A ring of 11 squares around 1/6 of a flux quantum

A B C ·
D ○ E F
G H I ·
J K · ·

A flux f = 1/6 threads the hole ○, and the lettered unit squares are field-free, with Neumann walls. Bound the lowest eigenvalue λ₁ of the continuum magnetic Laplacian.

Bounds, including those on the difference between two levels, are rounded outwards (lower ones down, upper ones up). Gaps and that difference come from the printed bounds.

For an upper bound, let ψ have constant modulus, and let its phase change only across the strips from the hole to the outside: B and D of length 1; EF and HK of length 2. They add like resistors, to Σ1/length = 3, so λ₁ ≤ (π/3)²/(11×3) ≤ 0.0333.

From below, split ψ into its means on the squares and a remainder, which costs at least π². That gives 1/λ₁ ≤ 1/a + 1/π², where a is the lowest level of the squares' graph Laplacian, with the phase π/3 on GH and JK. Less 0.0127, that matrix has these Gaussian pivots:

square | neighbours | diagonal | pivot
A | B D | 1.9873 | 1.987
B | A C | 1.9873 | 1.484
C | B E | 1.9873 | 1.313
D | A G | 1.9873 | 1.226
E | C F I | 2.9873 | 2.172
F | E | 0.9873 | 0.527
G | D H J | 2.9873 | 2.133
H | G I K | 2.9873 | 2.519
I | E H | 1.9873 | 0.675
J | G K | 1.9873 | 1.337
K | H J | 1.9873 | 0.00072

All 11 are positive, so a > 0.0127 and λ₁ ≥ 0.0126. On Crouzeix–Raviart triangles of diameter h:

h | edges | Liu's bound | linear Ritz | gap/Ritz | time
1 | 76 | 0.0145 | 0.0198 | 27% | 20 ms
1/2 | 284 | 0.0158 | 0.0180 | 12% | 30 ms
1/4 | 1096 | 0.01639 | 0.01724 | 4.9% | 70 ms
1/8 | 4304 | 0.01663 | 0.01697 | 2.0% | 0.2 s

Given Liu's bound on a higher level, Lehmann–Goerisch with quartic elements encloses two.

f | graph bound | given | λ₁ | λ₂ | strips' bound
1/10 | 0.00460 | λ₃ ≥ 0.659 | 0.006077 to 0.006079 | 0.4206 to 0.4208 | π²/825 ≤ 0.0120
1/6 | 0.0126 | λ₃ ≥ 0.695 | 0.01679 to 0.01680 | 0.3792 to 0.3793 | π²/297 ≤ 0.0333
1/5 | 0.0182 | λ₃ ≥ 0.714 | 0.02409 to 0.02411 | 0.3564 to 0.3565 | 4π²/825 ≤ 0.0479
3/10 | 0.0403 | λ₃ ≥ 0.767 | 0.05326 to 0.05327 | 0.2870 to 0.2871 | 3π²/275 ≤ 0.108
2/5 | 0.0690 | λ₃ ≥ 0.804 | 0.09093 to 0.09095 | 0.2234 to 0.2235 | 16π²/825 ≤ 0.192
9/20 | 0.0834 | λ₃ ≥ 0.814 | 0.1094 to 0.1095 | 0.1982 to 0.1983 | 27π²/1100 ≤ 0.243
1/2 | 0.0910 | λ₃ ≥ 0.817 | 0.1186 to 0.1187 | 0.1867 to 0.1868 | π²/33 ≤ 0.300

At f = 1/2 they avoid crossing by 0.0680 to 0.0682, and the lower quartic state has these probabilities, in percent and uncertified:

 1.0  0.5  3.5    ·
 5.3    ○  8.2  9.7
12.3 13.8 12.8    ·
16.3 16.6    ·    ·